Ground-space overlaps and the gap of a qutrit chain with a matrix-product ground state

On an infinite chain with the states |0⟩, |1⟩, |2⟩, Ω has amplitudes ⋯A(s₁)A(s₂)⋯, where
A(0) = [[0,2,0], [0,0,2], [0,0,0]]
A(1) = [[1,0,0], [0,−2,0], [0,0,−1]]
A(2) = [[0,0,0], [2,0,0], [0,3,0]]
In H = Σhᵢ, each h projects 3 adjacent sites on the kernel of their density matrix in Ω. Bound the bulk gap Δ.

All bounds are rounded outwards (lower ones down, upper ones up). Percentages come from the printed bounds.

The entries of A(s₁)A(s₂)A(s₃) give the 3-site states that occur in Ω:
(1,1): −8|012⟩ + 4|021⟩ + 4|102⟩ + |111⟩
(1,2): 12|002⟩ + 8|011⟩ + 8|020⟩ − 4|101⟩ + 2|110⟩
(1,3): −4|001⟩ − 8|010⟩ + 4|100⟩
(2,1): 12|022⟩ + 8|112⟩ − 4|121⟩ + 8|202⟩ + 2|211⟩
(2,2): −6|012⟩ − 12|021⟩ − 12|102⟩ − 8|111⟩ − 8|120⟩ − 8|201⟩ + 4|210⟩
(2,3): 2|011⟩ + 12|020⟩ + 4|101⟩ + 8|110⟩ + 8|200⟩
(3,1): −6|122⟩ − 12|212⟩ + 6|221⟩
(3,2): 3|112⟩ + 6|121⟩ + 18|202⟩ + 12|211⟩ + 12|220⟩
(3,3): −|111⟩ − 6|120⟩ − 6|201⟩ − 12|210⟩
They span 9 of 27 dimensions. Products of length 2 span all 3×3 matrices and 3 sites have exactly 9 zero-energy states. So on any longer stretch those differ only by their end indices, and Ω is the infinite chain's only one.

Lower bounds. Let εₘ be the least nonzero level of m consecutive terms with open ends. Terms more than 2 apart commute, so their products are ≥ 0, and ‖h‖ ≤ 1. Squaring the block and adding its translates, as Knabe did, then gives Δ ≥ (mεₘ − 2²)/(m − 2), which no length below makes positive. A semidefinite program also finds a γ for which H² − γH splits into positive m-term pieces and positive distant products, so Δ ≥ γ.
m | largest matrix | εₘ ≥ | unknowns in the program | γ | seconds
3 | 51 | 0.6103 | 458 | 0.371 | 0.2
4 | 141 | 0.6049 | 4210 | 0.444 | 20
5 | 393 | 0.5387 | – | not run | 0.4

The transfer map E(X) = ΣA(s)XA(s)ᵀ is [[1,4,0], [4,4,4], [0,9,1]] on X₁₁,X₂₂,X₃₃, [[−2,4], [6,2]] on X₁₂,X₂₃ (likewise transposed) and −1 on X₁₃ (likewise transposed). From (x + 1)²(x − 1)(x² − 28)²(x² − 5x − 48) = 0 its top eigenvalue is λ = (5 + √217)/2, with left eigenvector L = diag(1, 2.216, 1) and right R = diag(1, 2.216, 2.250). The next in modulus is 5.292, so the correlation length is 1.61.

Inner products of n-site ground states are entries of Eⁿ, here block by block:
E²: [[17,20,16], [20,68,20], [36,45,37]]; [[28,0], [0,28]]; 1
E³: [[97,292,96], [292,532,292], [216,657,217]]; [[−56,112], [168,56]]; −1
They fix δ = ‖G_XY G_YZ − G_XYZ‖, where G projects on the zero-energy states of adjacent stretches X, Y, Z. Following Fannes, Nachtergaele and Werner, cover the chain by blocks XY of m terms, s = |X| = |Z| sites apart. Each is at least εₘ(1 − G), and those projectors add up to an operator with gap at least 1 − 2δ. Averaging over the s placements gives Δ ≥ (s/m)εₘ(1 − 2δ):
3+2+3 sites: δ ≤ 0.322, Δ ≥ (3/3)·0.6103·0.356 ≥ 0.217
3+3+3 sites: δ ≤ 0.293, Δ ≥ (3/4)·0.6049·0.414 ≥ 0.187
4+3+4 sites: δ ≤ 0.274, Δ ≥ (4/5)·0.5387·0.452 ≥ 0.194
Nachtergaele's martingale method instead sorts an excitation by the leftmost site Z at which it leaves the ground space. If YZ has n sites and m terms, X is infinite and δ√n < 1, then Δ ≥ εₘ(1 − δ√n)²/m:
∞+4+1 sites: δ ≤ 0.108, δ√5 ≤ 0.242, Δ ≥ 0.6103·0.758²/3 ≥ 0.116
∞+5+1 sites: δ ≤ 0.0923, δ√6 ≤ 0.227, Δ ≥ 0.6049·0.773²/4 ≥ 0.0903
∞+6+1 sites: δ ≤ 0.0306, δ√7 ≤ 0.081, Δ ≥ 0.5387·0.919²/5 ≥ 0.0909

One site has density matrix [[0.358,0,0], [0,0.284,0], [0,0,0.358]]. A single mode Σₓe^(ikx)(Oₓ − ⟨O⟩)Ω is orthogonal to Ω, so Δ is at most its energy f/S, where f and S are the Fourier sums over all x of ⟨O₀†HOₓ⟩ and of the connected Cₓ = ⟨O₀†Oₓ⟩. Cₓ and S come from unrounded values. Leaving out each O that repeats a bound:
O | ⟨O⟩ | C₀, C₁, C₂ | f | k | S | Δ ≤
|0⟩⟨0| | 0.358 | 0.230, −0.0827, 0.0000697 | 0.4219 − 0.2440 cos k − 0.03419 cos 2k | π | 0.4103 | 1.54
|0⟩⟨1| | 0 | 0.284, 0.0279, 0.0703 | 0.3299 + 0.03749 cos k − 0.001171 cos 2k | 0 | 0.5600 | 0.654
|0⟩⟨2| | 0 | 0.358, 0.148, −0.0150 | 0.6474 + 0.5605 cos k − 0.04179 cos 2k | π | 0.02752 | 1.64
|1⟩⟨0| | 0 | 0.358, 0.0279, 0.0703 | 0.663 + 0.0875 cos k + 0.0262 cos 2k | 0 | 0.633 | 1.23
|1⟩⟨1| | 0.284 | 0.204, 0.0222, −0.0109 | 0.466 + 0.193 cos k − 0.0844 cos 2k | π | 0.116 | 1.63
Optimizing a plane wave of one tensor that replaces the A's on 1, 2, 3, 4 sites (18, 54, 162, 486 parameters, 2 s) gives Δ ≤ 0.478, 0.478, 0.474, 0.474 at k = 0.

So 0.444 ≤ Δ ≤ 0.474, a width of 6.3% of the upper bound. Overlapping blocks reach 46% of the upper bound, and the martingale method 24%.